Density-matrix conditions for a seven-site cluster with nine bonds in the Hubbard model

The seven sites have one orbital each, and the nine bonds are 1–2–…–7, 1–4, 1–7 and 3–7. The Hamiltonian is H = −t Σ hᵢⱼ + Σ εᵢnᵢ + U Σ nᵢ↑nᵢ↓, where hᵢⱼ = Σσ (c†ᵢσ cⱼσ + h.c.) hops along a bond. Here t = 1 and U = 4, so energies are in units of t. The site energy εᵢ is −3 on site 2, and 0 elsewhere.

We bound E₀, the lowest energy of this finite lattice model with eight electrons and any spin, by minimizing ⟨H⟩ under conditions that every two-electron density matrix obeys. The dual solutions are verified in interval arithmetic.

Bounds are rounded outwards (lower ones down, upper ones up). Gaps, gains and their percentages come from the printed numbers.

The one-electron levels are −3.770, −2, −0.618, −0.567, 0, 1.618 and 2.338, so eight free electrons close a shell below a gap of 0.567. The best determinant found, which breaks spin symmetry with |n↑ − n↓| up to 0.85, gives E₀ ≤ −5.268 and a Lanczos vector of spin 0 over 1225 determinants gives E₀ ≤ −5.922, a correlation energy of 0.654.

Averaged over spin rotations and the four permutations of the sites that preserve H, the one- and two-electron density matrices have 245 distinct entries, which fix ⟨H⟩ and are tied by ⟨Σnᵢ⟩ = 8 and ⟨c†c(Σnᵢ − 8)⟩ = 0. Condition D asks for ⟨A†A⟩ ≥ 0 for every combination A of products cc, which gives blocks of 28 singlet and 21 triplet pairs. Alone, it lets all 28 electron pairs take the ground state of two electrons with the one-body terms divided by 7. That energy is at least −0.8791 for a singlet and −0.8244 for a triplet, so E₀ ≥ 28×(−0.8791) = −24.6148. This puts 6.22 electrons in one orbital.

Q does the same for c†c†, and G for c†c less a constant, with 49 charge and 49 spin operators. T1 and T2 ask for ⟨A†A + AA†⟩ ≥ 0 with A made of ccc or of c†cc, in which three-electron terms cancel; T2 has 343 spin-½ and 147 spin-3/2 operators. Symmetry splits the blocks further.

conditions | largest block | seconds | E₀ ≥ | gap/correlation energy
DQ | 14 | 0.1 | −7.052 | 173%
DG | 21 | 0.2 | −6.582 | 101%
DQG | 21 | 0.2 | −6.280 | 55%
DQG + T1 | 40 | 0.4 | −6.102 | 28%
DQG + T2 terms within a bond | 25 | 0.2 | −6.280 | 55%
DQG + T2 terms on any two sites | 55 | 0.3 | −6.250 | 50%
DQG + T1 + T2 | 124 | 1.9 | −6.042 | 18%

The optima found violate the missing conditions by these lowest eigenvalues, for A with a unit vector of coefficients over distinct products of spin orbitals.

optimum | Q (singlet, triplet) | G (charge, spin) | T1 (spin ½, 3/2) | T2 (spin ½, 3/2)
D | −2.9, −2.9 | −9.0, −19 | −3.0, −3.0 | −19, −19
DQ | imposed | −0.24, −0.25 | −0.095, −0.067 | −0.31, −0.33
DG | −0.17, −0.032 | imposed | −0.17, −0.037 | −0.21, −0.064
DQG | imposed | imposed | −0.035, −0.047 | −0.074, −0.056
DQG + T1 | imposed | imposed | imposed | −0.017, −0.031

A most violated T2 operator at the DQG optimum has 0.4%, 45.0% and 54.6% of its weight on one, two and three sites. Of the 0.238 that T1 and T2 gain together, T1 alone brings 75% and T2 within bonds 0%. Taking one block out of DQG lowers its unrounded bound by 0.287 for Q's singlets, 0.199 for G's spin block, 0.054 for G's charge block, 0.044 for D's singlets and 0.003 for Q's triplets, and by under 0.001 for D's triplets. Some of the uncertified optimal moments compare with the symmetry-averaged trial state's as follows.

moment | DQ | DQG | all five | trial state
⟨n₁⟩ | 1.025 | 1.014 | 1.016 | 1.022
⟨n₂⟩ | 1.712 | 1.812 | 1.823 | 1.887
⟨n₄⟩ | 1.068 | 1.049 | 1.047 | 1.015
⟨n₅⟩ | 1.050 | 1.032 | 1.026 | 1.020
⟨n₁↑n₁↓⟩ | 0.068 | 0.086 | 0.093 | 0.099
⟨n₂↑n₂↓⟩ | 0.713 | 0.812 | 0.824 | 0.888
⟨n₄↑n₄↓⟩ | 0.113 | 0.123 | 0.131 | 0.102
⟨n₅↑n₅↓⟩ | 0.097 | 0.102 | 0.106 | 0.104
⟨h₁₂⟩ | 0.578 | 0.534 | 0.521 | 0.461
⟨h₁₄⟩ | 0.687 | 0.691 | 0.689 | 0.756
⟨h₄₅⟩ | 1.041 | 0.919 | 0.901 | 0.491
⟨h₅₆⟩ | 1.002 | 0.915 | 0.907 | 1.331
⟨S₁·S₂⟩ | −0.072 | −0.027 | −0.015 | −0.009
⟨S₁·S₄⟩ | −0.252 | −0.216 | −0.234 | −0.355
⟨S₄·S₅⟩ | −0.495 | −0.301 | −0.268 | −0.051
⟨S₅·S₆⟩ | −0.473 | −0.307 | −0.277 | −0.544
natural occupation 3 | 1.566 | 1.432 | 1.409 | 1.700
natural occupation 4 | 1.327 | 1.361 | 1.352 | 1.040
natural occupation 5 | 1.041 | 1.003 | 1.002 | 1.000
natural occupation 6 | 0.132 | 0.225 | 0.241 | 0.240

As the electron number N varies, the first three rungs give these lower bounds.

N | best determinant | trial spin | E₀ ≤ | DQ | DG | DQG | last gap/correlation energy
4 | −8.260 | 0 | −8.901 | −9.354 | −9.003 | −8.985 | 13%
5 | −8.175 | 1/2 | −8.854 | −9.718 | −9.224 | −9.145 | 43%
6 | −7.704 | 0 | −8.300 | −9.577 | −8.987 | −8.837 | 90%
7 | −6.938 | 1/2 | −7.573 | −8.881 | −8.255 | −8.000 | 67%
8 | −5.268 | 0 | −5.922 | −7.052 | −6.582 | −6.280 | 55%
9 | −2.593 | 1/2 | −3.388 | −4.438 | −4.121 | −3.685 | 37%
10 | 0.714 | 0 | −0.138 | −0.743 | −0.890 | −0.208 | 8.2%